Ising model on the simple cubic lattice: how to share the energy among clusters

The infinite simple cubic lattice consists of the integer points (x, y, z), with metric R² = x² + y² + z². Each site has a spin σ = ±1, and H = Σ J σᵢσⱼ − Σ h σᵢ, counting each pair once, with couplings labelled by symmetry class.

class | R² | example | pairs per site
1 | 1 | (0,0,0) to (1,0,0) | 3
2 | 2 | (0,0,0) to (1,1,0) | 6
3 | 3 | (0,0,0) to (1,1,1) | 4

Bound the ground-state energy per site, E₀, for (J₁, J₂, J₃, h) = (12, 6, 4, 25), (6, 3, 1, 17) and (3, 3, 2, 31).

With spatial averages M = ⟨σ⟩ and C = ⟨σᵢσⱼ⟩, the energy per site is E = 3J₁C₁ + 6J₂C₂ + 4J₃C₃ − hM. If a cluster's energy ε averages to E over its symmetry images, then E₀ ≥ min ε. Equal shares divide each coefficient by the number of such terms in the cluster. Optimized shares, from a linear program, move weight between terms that are congruent under the lattice's symmetries. Consistent marginals also allow differences of congruent products that are not in H, which average to zero too. Every bound is checked exactly on all states. The clusters need not be nested, and a site's letter also stands for its value.

sites | cluster | terms in M, C₁, C₂, C₃ | states up to symmetry
8 | a (0,0,0), b (1,0,0), c (0,1,0), d (1,1,0), e (0,0,1), f (1,0,1), g (0,1,1), k (1,1,1) | 8, 12, 12, 4 | 22
10 | a (0,0,−1), b (1,0,−1), c (0,−1,0), d (1,−1,0), e (0,0,0), f (1,0,0), g (0,1,0), k (1,1,0), l (0,0,1), m (1,0,1) | 10, 13, 16, 8 | 123
12 | a (0,0,−1), b (1,0,−1), c (0,−1,0), d (1,−1,0), e (−1,0,0), f (0,0,0), g (1,0,0), k (2,0,0), l (0,1,0), m (1,1,0), o (0,0,1), p (1,0,1) | 12, 15, 24, 8 | 466
13 | a (−1,0,−1), b (0,0,−1), c (0,1,−1), d (−1,−1,0), e (0,−1,0), f (−1,0,0), g (0,0,0), k (1,0,0), l (0,1,0), m (1,1,0), o (0,−1,1), p (0,0,1), r (1,0,1) | 13, 18, 24, 12 | 828

The 8-site cluster can be checked by hand. The table below lists its states up to symmetry, with their sums of the terms in M, C₁, C₂, C₃, and their energies.
For (12, 6, 4, 25), equal shares for (M, C₁, C₂, C₃) are (−25/8, 3, 3, 4), which gives ε₁ ≥ −16.
For (6, 3, 1, 17), equal shares are (−17/8, 3/2, 3/2, 1), which gives ε₂ ≥ −33/4.
For (3, 3, 2, 31), equal shares are (−31/8, 3/4, 3/2, 2), which gives ε₃ ≥ −53/4.

abcdefgk | sums of its terms | 8ε₁ | 8ε₂ | 8ε₃
++++++++ | 8, 12, 12, 4 | 504 | 184 | 32
+++++++− | 6, 6, 6, 2 | 202 | 58 | −46
++++++−− | 4, 4, 0, 0 | −4 | −20 | −100
+++++−−+ | 4, 0, 4, 0 | −4 | −20 | −76
+++++−−− | 2, 2, −2, −2 | −114 | −50 | −106
++++−−−− | 0, 4, −4, −4 | −128 | −32 | −88
+++−+−−+ | 2, −6, 6, −2 | −114 | −50 | −58
+++−+−−− | 0, 0, 0, −4 | −128 | −32 | −64
+++−−+++ | 4, 0, 0, 4 | 28 | −36 | −60
+++−−++− | 2, −2, −2, 2 | −82 | −66 | −66
+++−−+−− | 0, 0, −4, 0 | −96 | −48 | −48
+++−−−−+ | 0, −4, 0, 0 | −96 | −48 | −24
+++−−−−− | −2, 2, −2, −2 | −14 | 18 | 18
++−−−−++ | 0, −4, −4, 4 | −64 | −64 | −8
++−−−−+− | −2, −2, −2, 2 | 18 | 2 | 58
++−−−−−− | −4, 4, 0, 0 | 196 | 116 | 148
+−−+−++− | 0, −12, 12, −4 | −128 | −32 | 8
+−−+−+−− | −2, −6, 6, −2 | −14 | 18 | 66
+−−+−−−− | −4, 0, 4, 0 | 196 | 116 | 172
+−−−−−−+ | −4, 0, 0, 4 | 228 | 100 | 188
+−−−−−−− | −6, 6, 6, 2 | 502 | 262 | 326
−−−−−−−− | −8, 12, 12, 4 | 904 | 456 | 528

For (12, 6, 4, 25), take σ = −1 only where x + y + z ≡ 0 mod 2 (2-site cell, rock-salt order). Its moments (M, C₁, C₂, C₃) are (0, −1, 1, −1), so E₀ ≤ −16. The table gives a lowest state of each cluster under equal shares, and its lower bounds. Gaps, in brackets, are relative to the ordering energy (a uniformly random configuration’s energy minus this one’s), 16. An entry “same” repeats the bound to its left.

sites | lowest state | equal | optimized | marginals
8 | ++++−−−− | −16 | same | same
10 | ++−−+−−−++ | −334/13 (61%) | −59/3 (23%) | −202/11 (15%)
12 | +−+−−−+++−+− | −152/5 (90%) | −59/3 (23%) | −202/11 (15%)
13 | ++++−−−−−++++ | −823/39 (32%) | −193/10 (21%) | −202/11 (15%)

So E₀ = −16. On 10 sites equal shares pick ++−−+−−−++, which, averaged over the cluster's symmetries, gives ⟨ae⟩ = 0 but ⟨ab⟩ = 1, although these are congruent. On 10 sites optimized shares still allow +++−−−+−++ (2/9), ++−−++−−++ (2/9), ++−−+−−−++ (2/9), +−+−+−+−+− (2/9) and +−−+++−++− (1/9), which give ⟨adef⟩ = 1/3 but ⟨abce⟩ = −1/9.

For (6, 3, 1, 17), take σ = −1 only at (0,0,0), (1,1,0), (0,0,1), with periods (2,0,0), (0,2,0), (0,0,2) (8-site cell). Its moments are (1/4, −1/6, −1/6, 1/2), so E₀ ≤ −33/4. Gaps, in brackets, are relative to the ordering energy, 33/4.

sites | lowest state | equal | optimized | marginals
8 | +++−−++− | −33/4 | same | same
10 | +−−+++−++− | −816/65 (52%) | −307/33 (13%) | −83/9 (12%)
12 | +++−−−−++−++ | −373/30 (51%) | −307/33 (13%) | −83/9 (12%)
13 | ++−++−−−++−++ | −155/13 (45%) | −307/33 (13%) | −83/9 (12%)

So E₀ = −33/4. On 10 sites equal shares pick +−−+++−++−, which gives ⟨ef⟩ = 1 but ⟨ab⟩ = −1. On 10 sites optimized shares still allow ++++−−++++ (5/33), +++−+−+−−+ (8/33), ++−−+−−−++ (2/33), +−−++−−++− (10/33) and +−−−++−−+− (8/33), which give ⟨aef⟩ = −1/33 but ⟨abe⟩ = −5/33.

For (3, 3, 2, 31), take σ = −1 only at (0,0,0), (1,0,0), (0,0,1), with periods (2,0,0), (0,2,0), (0,0,2) (8-site cell). Its moments are (1/4, 1/6, −1/6, −1/2), so E₀ ≤ −53/4. Gaps, in brackets, are relative to the ordering energy, 53/4.

sites | lowest state | equal | optimized | marginals
8 | +++++−−− | −53/4 | same | same
10 | ++−−++−−++ | −1283/65 (49%) | −15 (13%) | −130/9 (9.0%)
12 | ++−−++++−−++ | −302/15 (52%) | −15 (13%) | −130/9 (9.0%)
13 | +++++−−−+++++ | −625/39 (21%) | −130/9 (9.0%) | same

So E₀ = −53/4.

The linear programs for the two largest clusters took 0.3 s on 12 sites and 0.4 s on 13 sites.